Two-dimensional He₂³⁺ at a bond length of 0.6 in a trap: from a local energy fitted at a few configurations to a proof

An electron moves in the xz plane around two fixed nuclei on the z axis: A, of charge 2, at z = −0.3, and B, of charge 2, at z = 0.3. Its distances are a from A, b from B and r from the origin. A harmonic trap of frequency 20 is centred on the origin. E is the ground-state energy. In atomic units, without the constant Coulomb energy between A and B,
  H = −∇²/2 + V, with V = −2/a − 2/b + 200r².
A large variational calculation gives E ≈ 2.6871 (computed). The task is to prove a lower bound without a basis set.

Use the elliptic coordinates λ = 5(a + b)/3 and μ = 5(a − b)/3, and let p = λ² − μ², so that λ ≥ 1, −1 ≤ μ ≤ 1 and V = 18(−1 + λ² + μ²) − 40λ/(3p). The lowest state is unique and has no nodes, so it is a function of λ and μ that is even in μ. With Δ = ∇²,
  |∇λ|² = 100(λ² − 1)/(9p), |∇μ|² = 100(1 − μ²)/(9p), ∇λ·∇μ = 0, Δλ = 100λ/(9p), Δμ = −100μ/(9p).

The local energy of φ = exp(−S) is
  W = Hφ/φ = V + ΔS/2 − |∇S|²/2.
For any state ψ of this form, integration by parts gives ⟨ψ|H − W|ψ⟩ = ∫|∇ψ − ψ∇φ/φ|²/2 ≥ 0, so E ≥ inf W (Barta's inequality). Here S must be finite inside the region. It may have cusps, but no kink across a line, which would add a delta function to W. It is easy to choose the coefficients that maximize the lowest W on a sample of configurations, but that proves nothing, since the optimum tends to push W down wherever it is not sampled. So minimize W numerically to find a counterexample, a simple configuration where W is lower, add it to the sample, and optimize again. The coefficients are rounded one at a time, optimizing the rest again. Rounding can lower W a little. The final bound is a round number just below inf W, and its gap to E comes from the printed numbers. Where W can diverge, the constraint is that its leading coefficient is not negative. Limits are for ε → 0⁺.

Take S = αλ + βμ⁴ + γμ²/λ + δ ln(0.5 + λ²), for which
  W = 100γ(1 − μ²)/(9λp) + 100γμ²(λ² − 1)/(9λ³p) + 18(−1 + λ² + μ²) + 10(5α − 12)λ/(9p) − 50γμ²/(3λp) + 200βμ²(1 − μ²)/(3p) − 200βμ⁴/(9p) + 100δ(λ² − 1)/(9p(0.5 + λ²)) + 100δλ²/(9p(0.5 + λ²)) − 200δλ²(λ² − 1)/(9p(0.5 + λ²)²) − 50(α − γμ²/λ² + 2δλ/(0.5 + λ²))²(λ² − 1)/(9p) − 50(1 − μ²)(2γμ/λ + 4βμ³)²/(9p).
The last three terms of S were picked by scanning about 25 simple ones, with constants sized from the variational wave function. That scan already optimized S over all configurations, and proved E ≥ 1.56 with
  S = 6.53λ − 0.206μ⁴ + 0.225μ²/λ − 3.2 ln(0.5 + λ²).
Here the coefficients are found again from a sample, and the known optimum's gap to E sets how finely to round, and when to stop.

Begin with a sample of typical configurations, drawn at random from the variational wave function and moved to the nearest points of a coarse grid:
  λ = 1.1, μ = 1 (on the axis, 0.030 from B): W ≈ −48.0613 + 29.1005α − 105.82β − 63.8021γ + 34.7414δ − (2.35702α − 1.94795γ + 3.03243δ)²
  λ = 1.2, μ = 0.5 (0.21 from B): W ≈ −1.0254 + 5.6022α + 9.3371β + 3.5122γ + 5.9045δ − (1.4332α − 0.24883γ + 1.7731δ)² − (0.9356β + 1.5593γ)²
  λ = 1.05, μ = 0.5 (0.17 from B): W ≈ −10.08 + 6.843α + 13.03β + 4.943γ + 8.653δ − (0.8173α − 0.1853γ + 1.071δ)² − (1.105β + 2.106γ)²
  λ = 1.1, μ = 0.5 (0.18 from B): W ≈ −6.9978 + 6.3657α + 11.574β + 4.4022γ + 7.5997δ − (1.1024α − 0.22777γ + 1.4183δ)² − (1.0417β + 1.8939γ)²
  λ = 1.3, μ = 1 (on the axis, 0.090 from B): W ≈ 5.299 + 10.47α − 32.21β − 13.52γ + 9.67δ − (2.357α − 1.395γ + 2.798δ)²
  λ = 1.3, μ = 0.5 (0.24 from B): W ≈ 4.883 + 5.0154α + 7.716β + 2.8316γ + 4.6334δ − (1.6316α − 0.24136γ + 1.937δ)² − (0.85052β + 1.3085γ)²
  λ = 1, μ = 0.5 (between A and B, 0.15 from B): W ≈ −13.278 + 7.4074α + 14.815β + 5.5556γ + 9.8765δ − (1.1785β + 2.357γ)²
The last two were added one at a time, because the fits to smaller samples overshot the computed E by too much.

Round 1. The best coefficients for the sample are about δ = −8.5, γ = 0.32, β = −0.036 and α = 13.506, and the lowest W in it is then 3.51. That is above the computed E, so W must be lower somewhere else.
A counterexample is λ = 1, μ = 1 − ε (at B), where
  εW → 25α/9 − 100β/9 − 25γ/3 + 100δ/27 − 20/3.
With these coefficients that is −2.9, so W → −∞. Add it to the sample.

Round 2. The best coefficients for the sample are about δ = −3.4, γ = 0.001, β = −0.039 and α = 6.782, and the lowest W in it is then 2.78. That is above the computed E, so W must be lower somewhere else.
A counterexample is λ = 1, μ = 0 (between A and B, in the midplane), where
  W = 50α/9 + 100γ/9 + 200δ/27 − 40/3.
With these coefficients that is −0.83. Add it to the sample.

Round 3. The best coefficients for the sample are about δ = −3.2, γ = 0.234, β = −0.197 and α = 6.581, and the lowest W in it is then 2.09.
A counterexample is λ = 1.5, μ = 0 (in the midplane), where
  W ≈ 13.611 + 3.7037α + 3.2922γ + 2.612δ − (1.7568α + 1.9165δ)².
With these coefficients that is 0.93. Add it to the sample.

Round 4. The best coefficients for the sample are about δ = −2.7, γ = 0.22, β = −0.186 and α = 5.918, and the lowest W in it is then 1.93.
A counterexample is λ = 1.2, μ = 0 (in the midplane), where
  W ≈ −3.191 + 4.63α + 6.43γ + 4.879δ − (1.303α + 1.612δ)².
With these coefficients that is 1.17. Add it to the sample.

Round 5. The best coefficients for the sample are about δ = −2.9, γ = 0.3, β = −0.245 and α = 6.187, and the lowest W in it is then 1.73.
A counterexample is λ = 1, μ = 0.99 (between A and B, 0.0030 from B), where
  W ≈ −652.37 + 279.17α − 1007.4β − 809.74γ + 372.23δ − (9.1481β + 4.6669γ)².
With these coefficients that is −1.43. Add it to the sample.

Round 6. The best coefficients for the sample are about δ = −2.9, γ = 0.29, β = −0.241 and α = 6.184, and the lowest W in it is then 1.71.
A counterexample is λ = 1, μ = 0.95 (between A and B, 0.015 from B), where
  W ≈ −120.51 + 56.98α − 125.48β − 143.16γ + 75.973δ − (8.0834β + 4.4783γ)².
With these coefficients that is −0.16. Add it to the sample.

Round 7. The best coefficients for the sample are about δ = −3, γ = 0.26, β = −0.23 and α = 6.3, and the lowest W in it is then 1.63.
A counterexample is λ = 1, μ = 0.9 (between A and B, 0.030 from B), where
  W ≈ −55.595 + 29.24α − 22.737β − 59.942γ + 38.986δ − (6.8731β + 4.2426γ)².
With these coefficients that is 1.07. Add it to the sample.

Round 8. The best coefficients for the sample are about δ = −3.2, γ = 0.22, β = −0.2 and α = 6.53, and the lowest W in it is then 1.62.
No configuration is much lower now. With S = 6.53λ − 0.2μ⁴ + 0.22μ²/λ − 3.2 ln(0.5 + λ²), the inequality W ≥ 1.54, with its denominators cleared, was verified rigorously for all configurations by Bernstein subdivision. That proves E ≥ 1.54, which leaves a gap of 1.1 to the computed E. This bound is worse than the 1.56 that the scan had already proved. Without rounding, the lowest W in the sample could reach 1.64 (computed). So no coefficients can give more than about that, and the rest of the gap needs more terms.